Bounds on the spin states of a linear bridge between formally e_g¹ and e_g² ions

The cluster has five orbitals and five electrons, with model parameters in eV:
- ion A: orbitals z² and x²−y² at ε = 2.4, with z² raised by 0.5; U = 5, J = 0.8
- ligand L: orbital z at ε = −3; U = 3
- ion B: orbitals z² and x²−y² at ε = −2.4, with z² raised by 0.5; U = 5, J = 0.8
Each atom has Σ εᵢnᵢ + U Σ nᵢ↑nᵢ↓, plus Kanamori's (U − 5J/2)nᵢnⱼ − 2J Sᵢ·Sⱼ + J(c†ᵢ↑c†ᵢ↓cⱼ↓cⱼ↑ + h.c.) for each pair of its orbitals. The hopping −t Σσ (c†ᵢσ cⱼσ + h.c.) has t = 1.2 for A(z²)–L(z) and B(z²)–L(z).

E(S) is this finite model's lowest energy with total spin S, measured from −2.3 eV, the rounded minimum without hopping. Which spin is lowest, and how much of the Hilbert space does a proof need?

Bounds are rounded outwards (lower ones down, upper ones up, after a tiny safety margin that can shift even round values). Differences and percentages come from the printed numbers.

Write n(s) for an atom with n electrons and spin s. The atomic multiplets used below are
- A: 1(1/2) at 2.4; 2(1) at 7.9; 2(0) at 9.5; 3(1/2) at 19.2
- L: 0(0) at 0; 1(1/2) at −3; 2(0) at −3
- B: 1(1/2) at −2.4; 2(1) at −1.7; 2(0) at −0.1; 3(1/2) at 4.8

Sort the states of spin S into classes by the multiplet on each atom. If a state's parts have lengths xₖ, then ⟨H⟩ ≥ Σ fₖxₖ² − 2Σ τₖₗxₖxₗ, where fₖ is class k's atomic energy and τₖₗ, for l < k, is the norm of the hopping between two classes. So this comparison matrix's lowest eigenvalue bounds E(S) from below. H also conserves the parity of the electron count in each of {A(z²), L(z), B(z²)}, A(x²−y²) and B(x²−y²), so each parity sector can have its own matrix, and E(S) is at least the least of their bounds. Numerically a lowest state lies in (odd, odd, odd) for S = 1/2 and 3/2. There the matrix has 14 classes for S = 1/2 and nine classes for S = 3/2.

class | A L B | f | τ to earlier rows, S = 1/2 | τ to earlier rows, S = 3/2 | x² at the bound, S = 3/2 | true weight
1 | 1(1/2) 2(0) 2(1) | 0 | – | – | 0.890 | 0.900
2 | 1(1/2) 2(0) 2(0) | 1.6 | – | no such state | – | –
3 | 2(1) 2(0) 1(1/2) | 4.8 | – | – | 0.005 | 0.002
4 | 2(1) 1(1/2) 2(1) | 5.5 | 1.47 to 1, 1.47 to 3 | 1.47 to 1, 1.47 to 3 | 0.065 | 0.059
5 | 2(0) 2(0) 1(1/2) | 6.4 | – | no such state | – | –
6 | 1(1/2) 1(1/2) 3(1/2) | 6.5 | 1.20 to 1, 1.20 to 2 | 1.20 to 1 | 0.027 | 0.027
7 | 2(0) 1(1/2) 2(1) | 7.1 | 0.849 to 1, 1.47 to 5 | 0.849 to 1 | 0.011 | 0.011
8 | 2(1) 1(1/2) 2(0) | 7.1 | 1.47 to 2, 0.849 to 3 | 0.849 to 3 | 0.0001 | 0.00007
9 | 2(0) 1(1/2) 2(0) | 8.7 | 0.849 to 2, 0.849 to 5 | no such state | – | –
10 | 2(1) 0(0) 3(1/2) | 15 | 1.47 to 4, 1.20 to 6, 0.849 to 8 | 1.47 to 4, 1.20 to 6, 0.849 to 8 | 0.001 | 0.0008
11 | 3(1/2) 1(1/2) 1(1/2) | 16.1 | 1.20 to 3, 1.20 to 5 | 1.20 to 3 | 0.00005 | 0.00003
12 | 2(0) 0(0) 3(1/2) | 16.6 | 1.20 to 6, 1.47 to 7, 0.849 to 9 | no such state | – | –
13 | 3(1/2) 0(0) 2(1) | 19.8 | 1.47 to 4, 0.849 to 7, 1.20 to 11 | 1.47 to 4, 0.849 to 7, 1.20 to 11 | 0.0005 | 0.0005
14 | 3(1/2) 0(0) 2(0) | 21.4 | 1.47 to 8, 0.849 to 9, 1.20 to 11 | no such state | – | –

With their entries unrounded, the matrices' lowest eigenvalues are at least −0.7386 and −0.6994. Next, keep all states below a cut in f. Alone they give an upper bound. Keeping their coupling to the rest, whose own block is replaced by floors from its comparison matrix, gives a lower bound. For S = 3/2 the cuts keep 2, 2, 6, 16 and 19 of 24 states. The last row is a verified diagonalization, and the others took 0.2 s in all.

method | E(1/2) | E(3/2)
classes by charge alone | ≥ −1.0175 | ≥ −0.7646
classes by multiplet | ≥ −0.7386 | ≥ −0.6994
classes by multiplet and parity | ≥ −0.7386 | ≥ −0.6994
cut at 1 eV | [−0.739, 0.001] | [−0.700, 0.001]
cut at 3 eV | [−0.739, 0.001] | [−0.700, 0.001]
cut at 6 eV | [−0.739, −0.371] | [−0.679, −0.379]
cut at 10 eV | [−0.6713, −0.6519] | [−0.6784, −0.6558]
cut at 16 eV | [−0.6713, −0.6551] | [−0.6784, −0.6683]
all states | [−0.67113, −0.67112] | [−0.67838, −0.67837]

For S = 3/2 the multiplet bound in the sector shown misses the last row's upper end by 0.02103 eV, or 3.1% of |E(3/2)|, which measures the gain from hopping. Making the true state's couplings between classes all negative changes nothing, so the slack comes from its parts not attaining the norms and floors. The ground state is a quartet, as the same diagonalization puts the spins not shown at or above 5.499 eV, and the doublet is 7.24 to 7.26 meV higher. Given its upper bound, the rows down to the cut at 10 eV already exclude the other spin shown. Comparing the bounds by multiplet and parity with each other would wrongly favour S = 1/2.

With every hopping scaled, the bound by multiplet and parity and a numerical eigenvector give these brackets.

factor | E(1/2) | E(3/2) | width/|E(3/2)|
0.25 | [−0.04485, −0.04452] | [−0.04467, −0.04456] | 0.25%
0.5 | [−0.1807, −0.1757] | [−0.1780, −0.1763] | 0.96%
1.5 | [−1.684, −1.419] | [−1.528, −1.447] | 5.6%
2 | [−2.954, −2.361] | [−2.603, −2.425] | 7.3%